Weighted clusters for the spin-1/2 ring-exchange model on the frustrated bilayer kagome lattice, J = (1, 1, 1), K = 0.2

Spins 1/2 sit on the infinite frustrated bilayer kagome lattice. Its 2D cell has six sites (A1 to A6), and A3(−1,1) is A3 shifted by (−1,1) cells. Each cell's 27 bonds form three symmetry classes:
class 1, J₁ = 1: A1–A3, A1–A3(−1,1), A1–A5, A1–A5(0,1), A2–A4, A2–A4(1,−1), A2–A6, A2–A6(1,0), A3–A5, A3–A5(1,0), A4–A6, A4–A6(0,1) (in a layer, making separate nets)
class 2, J₂ = 1: A1–A4, A2–A3, A5–A6 (rungs, making dimers)
class 3, J₃ = 1: A1–A2, A1–A2(−1,1), A1–A6, A1–A6(0,1), A2–A5, A2–A5(1,0), A3–A4, A3–A4(1,−1), A3–A6, A3–A6(1,0), A4–A5, A4–A5(0,1) (diagonals between the layers, making a connected net)
H = Σ J Sᵢ·Sⱼ + K Σ R counts each bond once, with K = 0.2 and ħ = 1. Each cell has a term R on the rings A1–A3(−1,1)–A2(−1,1)–A4, A1–A3–A2–A4, A1–A4–A6–A5, A1–A4–A6(0,1)–A5(0,1), A2–A3–A5–A6 and A2–A3–A5(1,0)–A6(1,0). It is the cyclic permutation of the four spins plus its inverse. Bound the ground-state energy per site, e.

Bounds are rounded outwards (lower ones down, upper ones up), and a tiny safety margin can shift even round values. Gaps and percentages come from the printed numbers.

Let c₁, c₂, c₃ be the means of ⟨S·S⟩ over each class and r that of ⟨R⟩ over the rings. Then e = 2c₁ + 0.5 c₂ + 2c₃ + 0.2 r. One bond has S·S = −3/4, 1/4 at total spin 0, 1, with levels −0.75, 0.25. R lies between −2 and 2. Term by term, e ≥ −(9/2) × 0.75 − 0.4 = −3.7750.

Any state bounds e from above. These repeat a unit along the given cell vectors, perhaps with commuting or disjoint gates on top, so that interval arithmetic can evaluate them on the infinite lattice.
optimized unit | repeated by | e ≤
six unentangled spins | (1,0) (0,1) | −0.2937
one 16-site and one 8-site cluster | (2,−2) (1,1) | −0.6045
one 16-site and one 8-site cluster joined by four 4-site and two 2-site gates | (2,−2) (1,1) | −0.6318

For Anderson's cluster bound, spread one cell's total couplings, 12 for c₁, 3 for c₂, 12 for c₃ and 1.2 for r, over the matching terms in a cluster, to make an operator W. Averaged over its symmetry copies, ⟨W⟩ = 6e in the ground state, so e ≥ λ/6 for its lowest eigenvalue λ. The weights can be tuned, and other terms added with weights that cancel over equivalent places, since neither changes that average. These are six of 50 clusters tried with tuned weights, each the best trade-off of bound and simplicity in its size range, except V, picked as a weaker contrast:
I, a 6-site simplex: A1, A2, A3, A4, A5, A6
II, A1 with seven of its nine neighbours: A1, A3(−1,1), A5(0,1), A4, A2(−1,1), A6(0,1), A3, A2
III, a class-2 bond with its eight neighbours: A1, A4, A2, A3, A5, A6, A5(0,1), A6(0,1), A2(−1,1), A3(−1,1)
IV, A1 with its nine neighbours and three further sites: A1, A3(−1,1), A5(0,1), A4, A2(−1,1), A6(0,1), A3, A5, A2, A6, A3(−1,0), A1(0,−1), A2(−1,0)
V, A1 with eight of its nine neighbours and four further sites: A1, A3, A5, A5(0,1), A3(−1,1), A2, A6, A6(0,1), A2(−1,1), A3(−1,0), A3(0,1), A5(1,0), A5(−1,1)
VI, A1 with its nine neighbours and six further sites: A1, A4, A3, A5, A5(0,1), A3(−1,1), A3(−1,0), A3(0,1), A5(1,0), A5(−1,1), A1(1,0), A1(−1,0), A2, A6, A6(0,1), A2(−1,1)

The table has certified lower bounds on e, with the number of free weights in brackets. The gap is from a row's best bound to the best trial state's energy, relative to 0.6818, that state's depth below the infinite-temperature energy 0.05.
cluster | sites | bonds by class | equal weights | tuned weights | added pair terms | added four-site terms | gap | seconds
I | 6 | 6+3+6 | −0.9751 | none free | none free | none free | 50% | <0.1
II | 8 | 8+4+8 | −0.9605 | −0.8498 (12) | none free | −0.8298 (48) | 29% | 0.3
III | 10 | 12+5+12 | −0.8750 | −0.7700 (4) | none free | −0.7458 (13) | 17% | 0.8
IV | 13 | 16+6+16 | −0.8501 | −0.7651 (41) | −0.7635 (71) | not run | 19% | 16
V | 13 | 12+4+12 | −1.2243 | −1.0359 (5) | −1.0213 (11) | not run | 57% | 1
VI | 16 | 20+5+16 | −1.0484 | −0.7699 (10) | −0.7685 (23) | not run | 20% | 55
On III, tuned weights close 43% of the gap from −0.8750, added pair terms none and added four-site terms 10%. The 10 sites of III beat the 13 of V by 0.2755.

Number the sites of III from 1 to 10. Each row's terms share its weight evenly.
for | terms | equal weight | mean in a ground state of that W | tuned weight
c₁ | 1–4, 1–5, 1–7, 1–10, 2–3, 2–6, 2–8, 2–9 | 8 | −0.091 | 10.24
c₁ | 3–6, 4–5, 7–10, 8–9 | 4 | −0.357 | 1.76
c₂ | 1–2 | 0.6 | −0.667 | 1.995
c₂ | 3–4, 5–6, 7–8, 9–10 | 2.4 | 0.213 | 1.005
c₃ | 1–3, 1–6, 1–8, 1–9, 2–4, 2–5, 2–7, 2–10 | 8 | 0.070 | 9.869
c₃ | 3–5, 4–6, 7–9, 8–10 | 4 | −0.585 | 2.131
r | 1–2–6–5, 1–2–8–7, 1–4–3–2, 1–10–9–2 | 0.8 | −1.113 | 1.025
r | 3–4–5–6, 9–10–7–8 | 0.4 | −1.340 | 0.175
Equal weights let c₃ be −0.585 on 3–5 but 0.070 on the equivalent 1–3. Tuning gives these two terms the weights 0.53 and 1.2, and both means become −0.106 in a mixture of the tuned W's lowest states. For total Sᶻ = 0, 1, 2, 3, 4, W's lowest levels are −4.6205, −4.6205, −4.6205, −4.5577, −0.9909, and no other sector goes below the least of them. With these rounded weights, interval Cholesky factorization proves W ≥ −4.6206, so e ≥ −0.7701. The table's −0.7700 comes from a separate certificate, with the weights tuned to seven decimals.

The best lower bound is the table's entry for III with added four-site terms, whose certificate isn't printed. So −0.7458 ≤ e ≤ −0.6318, which is 0.3381 to 0.4521 below the unentangled state's −0.2937. Diagonalizing 18 sites with periods (1,1) (1,−2) gives an uncertified −0.7022.
uncertified mean | optimum of cluster III | best trial state | difference × coefficient in e
c₁ | −0.1743 | −0.1165 | 0.1156
c₂ | −0.0671 | −0.0973 | −0.0151
c₃ | −0.0789 | −0.0906 | −0.0234
r | −1.0291 | −0.8450 | 0.0368
The last column adds up to 0.1139, which differs from cluster III's gap of 0.1140 owing to rounding.

Retuning cluster IV, without added terms, at other values of K gives these bounds, beside its uncertified means:
K | e ≥ | c₁ | c₂ | c₃ | r
−0.4 | −0.8915 | −0.13 | −0.59 | 0.08 | 1.27
−0.2 | −0.7097 | −0.21 | 0.23 | −0.18 | 0.26
0 | −0.6653 | −0.20 | 0.25 | −0.20 | 0.21
0.4 | −0.9728 | −0.16 | −0.09 | −0.09 | −1.07
0.6 | −1.1890 | −0.16 | −0.10 | −0.08 | −1.09
1 | −1.6306 | −0.16 | −0.11 | −0.07 | −1.11
Used as a trial state at another K, the original ground state has energy e + (r)(K − 0.2), which can't be below that row's bound. Since e ≤ −0.6318, K = 1 gives r ≥ (−1.6306 + 0.6318)/0.8 ≥ −1.249 and K = 0 gives r ≤ (−0.6653 + 0.6318)/(−0.2) ≤ 0.168.